Bounds on the spin states of a linear bridge between formally t₂g² and t₂g³ ions

The cluster has eight orbitals and nine electrons, with model parameters in eV:
- ion A: orbitals xz, yz and xy at ε = 1.8, with yz raised by 0.3; U = 4, J = 0.8
- ligand L: orbitals x and y at ε = 0; no interaction
- ion B: orbitals xz, yz and xy at ε = −4.3, with yz raised by 0.3; U = 4, J = 0.8
Each atom has Σ εᵢnᵢ + U Σ nᵢ↑nᵢ↓, plus Kanamori's (U − 5J/2)nᵢnⱼ − 2J Sᵢ·Sⱼ + J(c†ᵢ↑c†ᵢ↓cⱼ↓cⱼ↑ + h.c.) for each pair of its orbitals. The hopping −t Σσ (c†ᵢσ cⱼσ + h.c.) has t = 0.7 for A(xz)–L(x), A(yz)–L(y), B(xz)–L(x) and B(yz)–L(y).

E(S) is this finite model's lowest energy with total spin S, measured from −2.6 eV, the rounded minimum without hopping. Which spin is lowest, and how much of the Hilbert space does a proof need?

Bounds are rounded outwards (lower ones down, upper ones up, after a tiny safety margin that can shift even round values). Unless stated otherwise, differences and percentages come from the printed numbers.

Write n(s) for an atom with n electrons and spin s. The atomic multiplets used below are
- A: 1(1/2) at 1.8; 2(1) at 5.2 and 5.5; 2(0) at 6.8; 3(3/2) at 10.5; 3(1/2) at 12.846, 12.9 and 14.554
- L: 0 for any filling
- B: 3(3/2) at −7.8; 3(1/2) at −5.4; 4(1) at −3.3 and −3; 5(1/2) at 3.1

Sort the states of spin S into classes by the multiplet on each atom. If a state's parts have lengths xₖ, then ⟨H⟩ ≥ Σ fₖxₖ² − 2Σ τₖₗxₖxₗ, where fₖ is class k's atomic energy and τₖₗ, for l < k, is the norm of the hopping between two classes. So this comparison matrix's lowest eigenvalue bounds E(S) from below. H also conserves the parity of the electron count in each of {A(xz), L(x), B(xz)}, {A(yz), L(y), B(yz)}, A(xy) and B(xy), so each parity sector can have its own matrix, and E(S) is at least the least of their bounds. Numerically a lowest state lies in (even, odd, odd, odd) for S = 1/2, 3/2 and 5/2. There the matrix has 152 classes for S = 1/2, 120 classes for S = 3/2 and 39 classes for S = 5/2, of which the table lists the main ones.

class | A L B | f | τ to earlier rows, S = 1/2 | τ to earlier rows, S = 3/2 | τ to earlier rows, S = 5/2 | x² at the bound, S = 1/2 | true weight
1 | 2(1) 4(0) 3(3/2) | 0 | – | – | – | 0.868 | 0.908
2 | 1(1/2) 4(0) 4(1) | 1.1 | – | – | no such state | 0.020 | 0.013
3 | 2(0) 4(0) 3(3/2) | 1.6 | no such state | – | no such state | – | –
4 | 2(1) 4(0) 3(1/2) | 2.4 | – | – | no such state | 0.010 | <10⁻⁵
5 | 2(1) 3(1/2) 4(1) | 4.5 | 0.700 to 1, 0.857 to 2, 0.700 to 4 | 0.700 to 1, 0.857 to 2, 0.700 to 4 | 0.700 to 1 | 0.036 | 0.027
6 | 2(1) 3(1/2) 4(1) | 5.2 − 3 + 2.6 = 4.8 | 0.700 to 1, 0.700 to 4 | 0.700 to 1, 0.700 to 4 | 0.700 to 1 | 0.023 | 0.018
7 | 2(1) 3(1/2) 4(1) | 5.5 − 3.3 + 2.6 = 4.8 | 0.857 to 2 | 0.857 to 2 | – | 0.002 | 0.0005
8 | 3(3/2) 3(1/2) 3(3/2) | 5.3 | 0.808 to 1 | 0.808 to 1 | 0.808 to 1 | 0.021 | 0.019
9 | 2(0) 3(1/2) 4(1) | 6.1 | 0.495 to 2 | 0.495 to 2, 0.700 to 3 | no such state | 0.0003 | 0.0001
10 | 3(1/2) 3(1/2) 3(3/2) | 7.646 | 0.575 to 1 | 0.575 to 1, 0.575 to 3 | 0.575 to 1 | 0.005 | 0.005
11 | 3(1/2) 3(1/2) 3(3/2) | 7.7 | 0.572 to 1 | 0.572 to 1, 0.990 to 3 | 0.572 to 1 | 0.005 | 0.005
12 | 3(1/2) 3(1/2) 3(3/2) | 9.354 | 0.399 to 1 | 0.399 to 1, 0.399 to 3 | 0.399 to 1 | 0.002 | 0.002
13 | 3(3/2) 2(1) 4(1) | 9.8 | 0.808 to 5, 0.808 to 7, 0.700 to 8 | 0.808 to 5, 0.808 to 7, 0.700 to 8 | 0.639 to 5, 0.639 to 7, 0.700 to 8 | 0.0009 | 0.0006
14 | 2(1) 2(1) 5(1/2) | 10.9 | 0.700 to 5, 0.700 to 6 | 0.700 to 5, 0.700 to 6 | 0.700 to 5, 0.700 to 6 | 0.0006 | 0.0004
the rest | … | … | … | … | … | 0.006 | 0.001

With their entries unrounded, the whole matrices' lowest eigenvalues are at least −0.4881, −0.5030 and −0.4324. Next, keep all states below a cut in f. Alone they give an upper bound. Keeping their coupling to the rest, whose own block is replaced by floors from its comparison matrix, gives a lower bound. For S = 1/2 the cuts keep 3, 34, 137, 379 and 1132 of 2352 states. The last row is a verified diagonalization, and the others took 75 s in all.

method | E(1/2) | E(3/2) | E(5/2)
classes by charge alone | ≥ −0.8174 | ≥ −0.8147 | ≥ −0.4969
classes by multiplet | ≥ −0.8528 | ≥ −0.8910 | ≥ −0.5799
classes by multiplet and parity | ≥ −0.4881 | ≥ −0.5030 | ≥ −0.4324
cut at 1 eV | [−0.489, 0.001] | [−0.503, 0.001] | [−0.433, 0.001]
cut at 3 eV | [−0.489, 0.001] | [−0.503, 0.001] | [−0.433, 0.001]
cut at 6 eV | [−0.489, −0.325] | [−0.490, −0.321] | [−0.433, −0.313]
cut at 10 eV | [−0.4502, −0.4237] | [−0.4406, −0.4193] | [−0.4283, −0.4116]
cut at 16 eV | [−0.4408, −0.4382] | [−0.4351, −0.4326] | [−0.4251, −0.4228]
all states | [−0.44041, −0.44040] | [−0.43475, −0.43474] | [−0.42486, −0.42485]

For S = 1/2 the multiplet bound in the sector shown misses the last row's upper end by 0.0477 eV, or 11% of |E(1/2)|, which measures the gain from hopping. Making the true state's couplings between classes all negative accounts for 1% of the unrounded slack; that part is interference around loops of classes. Finer classes needn't help: for S = 1/2, 3/2 and 5/2, splitting the charge classes by multiplet lowers the bound. The ground state is a doublet, as the same diagonalization puts the spins not shown at or above 5.149 eV, and the quartet is 5.65 to 5.67 meV higher. Given its upper bound, the rows down to the cut at 16 eV already exclude the other spins shown. Comparing the bounds by multiplet and parity with each other would wrongly favour S = 3/2. Successive intervals from S = 1/2 are in the ratio 1 : 1.75, where a Heisenberg coupling gives 1 : 5/3 and pure double exchange gives equal ones.

With every hopping scaled, the bound by multiplet and parity and a numerical eigenvector give these brackets.

factor | E(1/2) | E(3/2) | E(5/2) | width/|E(1/2)|
0.25 | [−0.02748, −0.02732] | [−0.02754, −0.02729] | [−0.02729, −0.02725] | 0.59%
0.5 | [−0.1120, −0.1094] | [−0.1129, −0.1090] | [−0.10892, −0.10844] | 2.4%
1.5 | [−1.296, −1.001] | [−1.345, −0.977] | [−0.964, −0.926] | 29%
2 | [−2.722, −1.790] | [−2.747, −1.742] | [−1.700, −1.586] | 52%